Two electrons in a double well, in one dimension

Two electrons (ħ = m = 1) move in the continuum on the whole line, in the potential v(x) = −2/cosh²(x + 1.25) − 3/cosh²(x − 1.25). They have the softened Coulomb repulsion w(r) = 2/√(r² + 0.25). E is the lowest singlet, and E′ the lowest triplet.

Bounds, including those on v, orbital energies and Onsager's cost, are rounded outwards (lower ones down, upper ones up). Gaps come from the printed numbers.

Cutting the line at ±7 with Neumann conditions can only lower E, and v ≥ −0.001 outside. With one or two electrons out there, their repulsion dropped and the rest bounded as below, the energy is at least −2.117 − 0.001 = −2.118 or −2 × 0.001 = −0.002. So a lower bound for |x| < 7 holds on the whole line, up to −2.118.

Inside the cuts, orbitals 1 to 4 have energies of at least −2.117, −1.365, −0.577, −0.065. Dropping w gives E ≥ −2 × 2.117 = −4.234.

Onsager: w is positive definite, so the two electrons with countercharges 0.5 and 0.8 at −1.25 and 1.25 have energy ≥ 0, self-terms included. In place of their repulsion, v gains 0.5w(|x + 1.25|) + 0.8w(|x − 1.25|), at a cost of ½(2 + 0.5² + 0.8²)w(0) + 0.4w(2.5) ≤ 6.094. The new levels inside the cuts give E ≥ 2 × 0.484 − 6.094 = −5.126, worse than dropping w.

A preliminary trial state gives E ≤ −2.62. Bazley's inequality w ≥ P[P(w + c)⁻¹P]⁻¹P − c holds for any projection P and shift c > 0. If P keeps the orbital products with energy under the cutoff −2.62 + c, all others stay at or above −2.62, and a finite matrix gives the bound. For the orbitals (1,1) alone, ⟨w⟩ ≈ 2.572 would become 1/0.3694 − 0.5 ≈ 2.207 at c = 0.5. The cutoff −2.12 keeps five singlets and gives −2.626. The best trial state's main configurations in the first eight orbitals have these uncertified weights.
orbitals | energy | in that matrix's lowest state | in the best trial state
(1,2) | −2.117 − 1.365 = −3.482 | 0.6609 | 0.6620
(1,1) | −2 × 2.117 = −4.234 | 0.1975 | 0.1899
(1,3) | −2.117 − 0.577 = −2.694 | 0.0848 | 0.0844
(2,2) | −2 × 1.365 = −2.730 | 0.0549 | 0.0540
(2,3) | −1.365 − 0.577 = −1.942 | left out | 0.0068
(1,4) | −2.117 − 0.065 = −2.182 | 0.0018 | 0.0023
all others | – | 0.0001 | 0.0006

Rayleigh–Ritz with walls at ±7 gives upper bounds, and gaps are relative to w's effect, 1.61.
c | cutoff | Neumann states | lower | upper | gap | time
0.5 | −2.12 | 5 | −2.626 | −2.604 | 1.4% | 60 ms
1.5 | −1.12 | 14 | −2.6228 | −2.6215 | 0.081% | 50 ms
3 | 0.38 | 34 | −2.62246 | −2.62209 | 0.023% | 60 ms
10 | 7.38 | 153 | −2.622338 | −2.622302 | 0.0022% | 90 ms
30 | 27.38 | 478 | −2.6223296 | −2.6223232 | 0.00040% | 0.53 s
With fewer states, Neumann cuts at ±2 give −3.178 inside but only −4.194 outside, and walls there give −1.676. Neumann cuts at ±4 give −2.627 inside and −2.166 outside, and walls there give −2.618. Altogether −2.6223296 ≤ E ≤ −2.6223232.

The same method encloses the other state.
state | bound without w (inside the cuts) | main orbitals and weight | lower | upper | minus E
lowest triplet | −3.482 | (1,2), 93% | −2.5957024 | −2.5956952 | [0.0266208, 0.0266344]

Other repulsions give:
w | E | E′ − E
0.2/√(r² + 0.25) | [−3.98031, −3.98029] | [0.59690, 0.59693]
0.5/√(r² + 0.25) | [−3.62738, −3.62736] | [0.38565, 0.38568]
1/√(r² + 0.25) | [−3.16032, −3.16030] | [0.14417, 0.14420]
3/√(r² + 0.25) | [−2.21394, −2.21391] | [0.00804, 0.00810]